Matching powers in a factorization for a quartic potential in three dimensions

A particle in three dimensions has H = −∇² + V with V = 9r⁴ + 18r³ + 9r² − 18r (ħ²/2m = 1). E₀ is its lowest energy with angular momentum ℓ = 1. Choose the factorization so as to cancel as much of V as possible. Does it give E₀ exactly?

Bounds are rounded outwards (lower ones down, upper ones up). Percentages come from the rounded numbers as printed.

Writing ψ = rYf(r), with Y a spherical harmonic, makes f a radial function in 5 dimensions, with ∇²f = f″ + 4f′/r and weight r⁴.

For real W(r), integrating ‖f′ + Wf‖² by parts gives H = A†A + U, with A = d/dr + W and U = V + div W − W², where div W = W′ + 4W/r (it is enough to treat f that vanish near r = 0). As A†A ≥ 0, E₀ ≥ inf U, and a number lies under U if the difference can be written with no negative term. Take W = ar² + br, and cancel the coefficients in U of
  r⁴: 9 − a² = 0, take a = 3
  r³: 18 − 2ab = 18 − 6b = 0, so b = 3

With W = 3r² + 3r,
  div W = 18r + 15 and W² = 9r⁴ + 18r³ + 9r²
  U = 15
is constant. A annihilates χ = exp(−∫W), and χ = e^(−r³ − 3r²/2) has finite energy. So E₀ = 15 exactly.

For comparison: the state f = e^(−a²r²/2) has ⟨rⁿ⁺²⟩/⟨rⁿ⟩ = (n + 5)/(2a²) and ⟨r⟩ = 8/(3√π·a), and kinetic energy 5a²/2. So ⟨H⟩ = 5a²/2 + 315/(4a⁴) + 144/(√π·a³) + 45/(2a²) − 48/(√π·a), which has a minimum near a = 2.32, and a = 7/3 gives E₀ ≤ 245/18 + 3645/1372 + 3888/(343√π) + 405/98 − 144/(7√π) < 15.19. That is too high by 0.98% of the height above the bottom of the well (19.4).